Weighted clusters for the spin-1/2 ring-exchange model on the doubled body-centred cubic lattice, J = (1, 1), K = 0.3

Spins 1/2 sit on the infinite doubled body-centred cubic lattice (two copies, or layers, joined site by site). Its 3D cell has two sites (A1, A2), and A1(1,0,0) is A1 shifted by (1,0,0) cells. Each cell's nine bonds form two symmetry classes:
class 1, J₁ = 1: A1–A1(1,0,0), A1–A1(0,1,0), A1–A1(0,0,1), A1–A1(1,1,1), A2–A2(1,0,0), A2–A2(0,1,0), A2–A2(0,0,1), A2–A2(1,1,1) (in a layer, making separate nets)
class 2, J₂ = 1: A1–A2 (rungs, making dimers)
H = Σ J Sᵢ·Sⱼ + K Σ R counts each bond once, with K = 0.3 and ħ = 1. Each cell has a term R on the rings A1–A1(0,0,1)–A2(0,0,1)–A2, A1–A1(0,1,0)–A2(0,1,0)–A2, A1–A1(1,0,0)–A2(1,0,0)–A2 and A1–A1(1,1,1)–A2(1,1,1)–A2. It is the cyclic permutation of the four spins plus its inverse. Bound the ground-state energy per site, e.

Bounds are rounded outwards (lower ones down, upper ones up). Gaps and percentages come from the printed numbers.

Let c₁, c₂ be the means of ⟨S·S⟩ over each class and r that of ⟨R⟩ over the rings. Then e = 4c₁ + 0.5 c₂ + 0.6 r. One bond has S·S = −3/4, 1/4 at total spin 0, 1, with levels −0.75, 0.25. R lies between −2 and 2. Term by term, e ≥ −(9/2) × 0.75 − 2 × 0.6 = −4.5750.

Any state bounds e from above. These repeat a unit along the given cell vectors, perhaps with commuting or disjoint gates on top, so that interval arithmetic can evaluate them on the infinite lattice.
optimized unit | repeated by | e ≤
four unentangled spins | (1,1,0) (1,0,1) (0,1,1) | −1.125 + 10⁻⁶
one 16-site cluster | (2,2,2) (1,0,−1) (0,2,0) | −1.2004
one 16-site cluster joined by four 4-site gates | (2,2,2) (1,0,−1) (0,2,0) | −1.2308

For Anderson's cluster bound, spread one cell's total couplings, 8 for c₁, 1 for c₂ and 1.2 for r, over the matching terms in a cluster, to make an operator W. Averaged over its symmetry copies, ⟨W⟩ = 2e in the ground state, so e ≥ λ/2 for its lowest eigenvalue λ. The weights can be tuned, and other terms added with weights that cancel over equivalent places, since neither changes that average. These are six of 40 clusters tried with tuned weights, each the best trade-off of bound and simplicity in its size range, except III, picked as a weaker contrast:
I, a square with two of its 28 neighbours: A1, A2, A2(1,0,0), A1(1,0,0), A1(−1,0,0), A2(−1,0,0)
II, a class-1 square with four of its 24 neighbours: A1, A1(1,0,0), A1(1,1,0), A1(0,0,−1), A2, A2(1,0,0), A2(0,0,−1), A2(1,1,0)
III, a square with four of its 28 neighbours: A1, A2, A2(1,0,0), A1(1,0,0), A1(−1,0,0), A2(−1,0,0), A1(2,0,0), A2(2,0,0)
IV, a class-2 bond with nine of its 16 neighbours: A1, A2, A1(−1,0,0), A2(−1,0,0), A1(1,0,0), A1(0,−1,0), A1(0,0,−1), A1(1,1,1), A2(0,−1,0), A2(0,0,−1), A2(1,1,1)
V, a class-2 bond with eleven of its 16 neighbours: A1, A2, A1(−1,0,0), A2(−1,0,0), A1(0,−1,0), A1(0,0,−1), A1(1,1,1), A2(0,−1,0), A2(0,0,−1), A2(1,1,1), A1(0,1,0), A1(0,0,1), A1(−1,−1,−1)
VI, a class-2 bond with 14 of its 16 neighbours: A1, A2, A1(−1,0,0), A2(−1,0,0), A1(0,−1,0), A1(0,0,−1), A1(1,1,1), A2(0,−1,0), A2(0,0,−1), A2(1,1,1), A1(0,1,0), A1(0,0,1), A1(−1,−1,−1), A2(0,1,0), A2(0,0,1), A2(−1,−1,−1)

The table has certified lower bounds on e, with the number of free weights in brackets. The gap is from a row's best bound to the best trial state's energy, relative to 1.3808, that state's depth below the infinite-temperature energy 0.15.
cluster | sites | bonds by class | equal weights | tuned weights | added pair terms | added four-site terms | gap | seconds
I | 6 | 4+3 | −2.4425 | −2.4352 (1) | none free | none free | 87% | <0.1
II | 8 | 8+4 | −2.0853 | none free | none free | none free | 62% | 0.1
III | 8 | 6+4 | −2.1767 | −2.1282 (3) | −2.1281 (4) | −2.1243 (14) | 65% | 0.2
IV | 11 | 9+5 | −1.8468 | −1.7035 (7) | −1.7014 (16) | −1.6852 (131)* | 33% | 33
V | 13 | 11+5 | −1.7695 | −1.6204 (7) | −1.5851 (19) | not run | 26% | 2
VI | 16 | 14+8 | −1.6250 | −1.5034 (7) | −1.5034 (15) | not run | 20% | 22
A * marks a search that stopped early. On VI, tuned weights close 31% of the gap from −1.6250 and added pair terms none.

Number the sites of VI from 1 to 16. Each row's terms share its weight evenly.
for | terms | equal weight | mean in a ground state of that W | tuned weight
c₁ | 1–3, 2–4 | 8/7 | −0.255 | 1.1
c₁ | 1–5, 1–6, 1–7, 2–8, 2–9, 2–10 | 24/7 | −0.255 | 3.5
c₁ | 1–11, 1–12, 1–13, 2–14, 2–15, 2–16 | 24/7 | −0.255 | 3.4
c₂ | 1–2 | 0.125 | −0.020 | 1
c₂ | 3–4 | 0.125 | −0.508 | 0
c₂ | 5–8, 6–9, 7–10 | 0.375 | −0.508 | 0
c₂ | 11–14, 12–15, 13–16 | 0.375 | −0.508 | 0
r | 3–1–2–4 | 6/35 | −0.637 | 0.2
r | 1–7–10–2, 5–1–2–8, 6–1–2–9 | 18/35 | −0.637 | 0.5
r | 1–11–14–2, 1–12–15–2, 13–1–2–16 | 18/35 | −0.637 | 0.5
Equal weights let c₂ be −0.508 on 11–14 but −0.020 on the equivalent 1–2. Tuning gives these two terms the weights 0 and 1.0, and both means become −0.257 in a mixture of the tuned W's lowest states. For total Sᶻ = 0, 1, 2, 3, 4, W's lowest levels are −3.0079, −2.9925, −2.9618, −2.9143, −2.8452, and no other sector goes below the least of them. With these rounded weights, interval Cholesky factorization proves W ≥ −3.0079, so e ≥ −1.5040. The table's −1.5034 comes from a separate certificate, with the weights tuned to seven decimals.

The best lower bound is the table's entry for VI with tuned weights, whose certificate isn't printed. So −1.5034 ≤ e ≤ −1.2308, which is 0.1058 to 0.3784 below the unentangled state's −1.125. Diagonalizing 20 sites with periods (2,2,0) (1,0,2) (1,−1,−1) gives an uncertified −0.7796, which the upper bound rules out for the infinite lattice.
uncertified mean | optimum of cluster VI | best trial state | difference × coefficient in e
c₁ | −0.2879 | −0.2675 | 0.0816
c₂ | −0.2571 | −0.2589 | −0.0009
r | −0.3720 | −0.0524 | 0.1918
The last column adds up to 0.2725, which differs from cluster VI's gap of 0.2726 owing to rounding.

Retuning cluster V, without added terms, at other values of K gives these bounds, beside its uncertified means:
K | e ≥ | c₁ | c₂ | r
−0.3 | −1.6471 | −0.25 | −0.44 | 0.72
−0.1 | −1.4423 | −0.30 | −0.33 | 0.29
0.1 | −1.4186 | −0.31 | −0.27 | −0.18
0.5 | −2.0450 | −0.13 | −0.21 | −1.42
0.7 | −2.6377 | −0.10 | −0.22 | −1.51
1.1 | −3.8626 | −0.09 | −0.22 | −1.54
Used as a trial state at another K, the original ground state has energy e + (2r)(K − 0.3), which can't be below that row's bound. Since e ≤ −1.2308, K = 1.1 gives r ≥ (−3.8626 + 1.2308)/1.6 ≥ −1.645 and K = −0.1 gives r ≤ (−1.4423 + 1.2308)/(−0.8) ≤ 0.265.